Lowest level of a quantum-well structure with 200 meV barriers

In this cross-section the outer rectangles reach to infinity. The inner columns are 5 and 6 nm wide, and the inner rows, from the top, 5 and 3 nm high.

  1   [2]   3    4
 [5]  [6]  [7]  [8]
  9  [10] [11]  12
 13  [14]  15   16

Brackets mark the well material, with V = 0 and effective mass m = 0.1. Elsewhere V = 200 meV and m = 0.1. Bound the lowest level E of −∇·c∇ + V in the plane, where c = (38.1/m) meV·nm², and its binding energy below the continuum of the quantum wells. Where is the coarse lower bound's slack?

Bounds, including those on the binding energy, are rounded outwards (lower ones down, upper ones up). Gaps and binding energies come from the printed bounds.

In meV and nm, c = 381.0 throughout. Motion along any one column or row costs at least that line's one-dimensional lowest level ε.

line | well widths | ε ≥
column 1, 5, 9, 13 | 5 nm | 59.9
column 2, 6, 10, 14 | unbounded | 0
column 3, 7, 11, 15 | 8 nm | 32
column 4, 8, 12, 16 | 5 nm | 59.9
row 1, 2, 3, 4 | 5 nm | 59.9
row 5, 6, 7, 8 | unbounded | 0
row 9, 10, 11, 12 | 11 nm | 19.7
row 13, 14, 15, 16 | 5 nm | 59.9

The outermost lines put the continuum's edge between 59.9316 and 59.9317. With ε as the potential along the other axis, and c throughout, the adiabatic bound is E ≥ 26.9 by columns and 25.9 by rows. Hard walls around an 11×8 nm rectangle give E ≤ 381.0×185π²/7744 ≤ 89.9, too high to show binding.

Hersch's method gives each shared border its own number p, and adds p∫ψ² over that border to the energy on one side and −p∫ψ² on the other, which changes nothing in total. Each rectangle then separates into intervals with these Robin coefficients at their ends (c∂ψ/∂n + pψ = 0), and E is at least the lowest rectangle's level. The table gives each interval's two coefficients and its ground state, with rounded constants and coordinates measured within the rectangle, and adds up the exact levels, each rounded down.

rectangle | x ends: ground state | y ends: ground state | level ≥
1 | (open, −180): exp(0.472x) | (−174, open): exp(−0.457y) | 200 − 85.1 − 79.5 = 35.4
2 | (180, 156): cos(0.356x − 0.93) | (−72, open): exp(−0.189y) | 48.2 − 13.7 = 34.5
3 | (−156, 26): cosh(0.414(6−x) + 0.17) | (−196, open): exp(−0.514y) | 200 − 65.2 − 100.9 = 33.9
4 | (−26, open): exp(−0.0682x) | (−250, open): exp(−0.656y) | 200 − 1.8 − 164.1 = 34.1
5 | (open, −76): exp(0.199x) | (174, 174): cos(0.361y − 0.90) | −15.2 + 49.6 = 34.4
6 | (76, 22): cos(0.207x − 0.77) | (30, 72): cos(0.215y − 0.35) | 16.3 + 17.5 = 33.8
7 | (−22, 90): sin(0.109(6−x) + 0.43) | (36, 196): sin(0.280(5−y) + 0.50) | 4.4 + 29.8 = 34.2
8 | (−90, open): exp(−0.236x) | (174, 250): sin(0.383(5−y) + 0.53) | −21.3 + 55.9 = 34.6
9 | (open, −170): exp(0.446x) | (60, −174): cosh(0.483y + 0.34) | 200 − 75.9 − 88.9 = 35.2
10 | (170, 22): sin(0.255x + 0.52) | (82, −30): cos(0.158y − 0.94) | 24.7 + 9.5 = 34.2
11 | (−22, 184): sin(0.150(6−x) + 0.30) | (206, −36): sin(0.258y + 0.45) | 8.6 + 25.3 = 33.9
12 | (−184, open): exp(−0.483x) | (216, −174): sinh(0.450y + 1.1) | 200 − 88.9 − 77.1 = 34.0
13 | (open, −244): exp(0.640x) | (open, −60): exp(0.157y) | 200 − 156.3 − 9.5 = 34.2
14 | (244, 142): sin(0.368x + 0.52) | (open, −82): exp(0.215y) | 51.6 − 17.7 = 33.9
15 | (−142, 128): cosh(0.373(6−x) + 1.5) | (open, −206): exp(0.541y) | 200 − 53.1 − 111.4 = 35.5
16 | (−128, open): exp(−0.336x) | (open, −216): exp(0.567y) | 200 − 43.1 − 122.5 = 34.4

Hence E ≥ 33.8, set by rectangle 6. Subdividing tightens this. Each row below uses the optimal p on its grid for the lower bound, and Rayleigh–Ritz with piecewise biquadratic functions for the upper one. Those end in exponential tails.

parts per inner side | per open side | numbers p | lower | upper | gap/binding | time
1 | 1 | 24 | 34.24 | 38.03 | 16% | 8 ms
2 | 2 | 112 | 35.10 | 35.71 | 2.5% | 20 ms
4 | 4 | 480 | 35.38 | 35.53 | 0.61% | 60 ms
8 | 8 | 1984 | 35.477 | 35.514 | 0.15% | 0.2 s
16 | 17 | 8580 | 35.5036 | 35.5127 | 0.037% | 1.3 s

It binds by 24.4189 to 24.4281 meV (the table divides by the first), where the adiabatic bound allows 33.1 and the certificate 26.2.

With undivided rectangles, the best p makes all 16 levels equal, and their Lagrange multipliers act as probabilities. On the best trial state the 16 inequalities have a total slack of 35.5127 − 34.24 ≈ 1.3. The shares, uncertified, are:

rectangle | multiplier | trial probability | slack
6 | 27.2% | 29.2% | 10.5%
7 | 21.4% | 21.9% | 8.2%
10 | 11.8% | 12.3% | 5.8%
11 | 9.5% | 9.3% | 4.7%
2 | 9.0% | 7.5% | 8.8%
5 | 8.0% | 7.2% | 7.5%
14 | 5.6% | 4.9% | 5.1%
8 | 2.7% | 2.5% | 2.2%
3 | 1.3% | 1.4% | 16.0%
15 | 1.0% | 1.1% | 11.1%
9 | 0.9% | 1.0% | 7.2%
1 | 0.9% | 0.9% | 8.9%
12 | 0.3% | 0.4% | 2.4%
13 | 0.3% | 0.3% | 0.7%
4 | 0.1% | 0.1% | 0.8%
16 | <0.1% | <0.1% | 0.1%